Closed-form bounds for a C₁₄H₁₂ hydrocarbon with two hexagons in the Hubbard model

The molecule is C₁₄H₁₂, with the SMILES C=CC1=CC2=C(C=C1)C=CC(=C)C2=C. Its 14 carbons, numbered in that order, have one π orbital each, and the 15 bonds are 1–2–…–8, 9–10–11–12, 13–14, 3–8, 5–13, 6–9 and 11–13. The Hamiltonian is H = −t Σ hᵢⱼ + U Σ nᵢ↑nᵢ↓, where hᵢⱼ = Σσ (c†ᵢσ cⱼσ + h.c.) hops along a bond. Here t = 1 and U = 4, so energies are in units of t.

We bracket E₀, the lowest energy of this finite lattice model with 14 π electrons, from the bond graph and its spectrum. Working figures are rounded, while bounds come from interval arithmetic.

Bounds are rounded outwards (lower ones down, upper ones up), and working figures to the nearest. Gaps and percentages come from the printed bounds, and a percentage after “at least” is rounded down.

The graph is bipartite, with the seven atoms 1, 3, 5, 7, 9, 11 and 14 on one sublattice and seven on the other, so by Lieb's theorem the ground state has spin 0. Its adjacency matrix A has no zero eigenvalues, and the eigenvalues are ±x, where y = x² solves y⁷ − 15y⁶ + 84y⁵ − 224y⁴ + 300y³ − 194y² + 53y − 4 = 0. So x = 2.4116, 1.9331, 1.5209, 1.3091, 0.9078, 0.6916 and 0.3432. Dropping the repulsion gives E₀ ≥ −2Σx ≥ −18.235.

At half filling the repulsion equals 2Σ(nᵢ − 1)². Give each atom all of its repulsion and half of each hop. Its d neighbours act as one orbital with hopping √d/2, so that star's lowest energy is 1 − √(1 + d). With three of degree 1, six of degree 2 and five of degree 3, E₀ ≥ −3×0.4143 − 6×0.7321 − 5×1.0000 = −10.6355.

Langer and Mattis's bound splits H − 14 by spin, into two copies of Tσ + Σsᵢ(nᵢσ − ½), where Tσ is one spin's hopping and sᵢ = 2nᵢ,−σ − 1 = ±1 is conserved. With s the diagonal matrix of those signs, each is at least −½tr√(A² + 1 − (As + sA)). Changing sign on one sublattice reverses only the last term, so by concavity it can be dropped:
E₀ ≥ 14 − tr√(A² + 1) ≈ 14 − 2(2.6107 + 2.1764 + 1.8202 + 1.6473 + 1.3506 + 1.2159 + 1.0573) = −9.7568, and the certified bound is E₀ ≥ −9.757.

Counting closed walks avoids the eigenvalues. From tr A² = 30, Jensen's inequality gives E₀ ≥ 14 − 14√(15/7 + 1) ≥ −10.820. The graph has 15 bonds, 21 two-bond paths, 28 three-bond paths, five three-armed stars and two 6-cycles, so tr A⁴ = 2×15 + 4×21 = 114 and tr A⁶ = 2×15 + 12×21 + 6×28 + 12×5 + 12×2 = 534. The Gauss rule with these moments of y = x² has nodes at the roots of 29y² − 169y + 126, 0.8778 and 4.9498, with weights 9.6505 and 4.3495. It can only overestimate √(y + 1), whose fourth derivative is negative, so E₀ ≥ −9.834, which recovers 93% of the 1.063 that Jensen lost.

For upper bounds, let the two spins fill the negative levels of −A with opposite staggered potentials ±Δ. At Δ = 1.5, with ω = √(x² + Δ²), each eigenvalue ±x contributes −x²/ω to the hopping energy and Δ/ω to the total staggered moment.

x | eigenvalues | ω | x²/ω | Δ/ω
2.4116 | 2 | 2.840 | 2.048 | 0.528
1.9331 | 2 | 2.447 | 1.527 | 0.613
1.5209 | 2 | 2.136 | 1.083 | 0.702
1.3091 | 2 | 1.991 | 0.861 | 0.753
0.9078 | 2 | 1.753 | 0.470 | 0.856
0.6916 | 2 | 1.652 | 0.290 | 0.908
0.3432 | 2 | 1.539 | 0.077 | 0.975

The hopping energy is −12.712, and the moment per atom is m = 0.7621. Each atom's double occupancy is (1 − mᵢ²)/4, and uneven moments only lower the total, so this spin-density wave's repulsion is at most 14(1 − m²) ≈ 5.869, and E₀ ≤ −6.842. A self-consistent unrestricted determinant reaches −6.909, with |n↑ − n↓| = 0.88 (12, 14), 0.87 (1), 0.77 (2, 4, 7, 8, 9, 10), 0.68 (5, 11, 13) and 0.67 (3, 6) on the atoms in brackets.

A product of singlets puts the six-electron ground state on the hexagon {3, 4, 5, 6, 7, 8} (at most −3.6687) and the two-electron one on 1–2, 9–10, 11–12 and 13–14 (2 − √8 = −0.8284 each). The other five bonds average to zero, so E₀ ≤ −6.982.

With the product of singlets, −9.757 ≤ E₀ ≤ −6.982, a gap of 40% of that state's binding energy from separate atoms. A matrix-product state of bond dimension 200 reaches −8.476, so at least 53% of that gap is on the upper side. Redoing the closed-form constructions at other U, with Δ retuned (to 0, the free determinant, for U ≤ 1), gives:

U | E₀ ≥ | ≤ spin-density wave | ≤ product of singlets | gap to the best of these
0.5 | −16.606 | −16.484 | −14.337 | 0.74%
1 | −15.199 | −14.734 | −12.847 | 3.2%
2 | −12.917 | −11.261 | −10.353 | 15%
8 | −6.319 | −3.656 | −3.936 | 61%
16 | −3.555 | −1.862 | −2.045 | 74%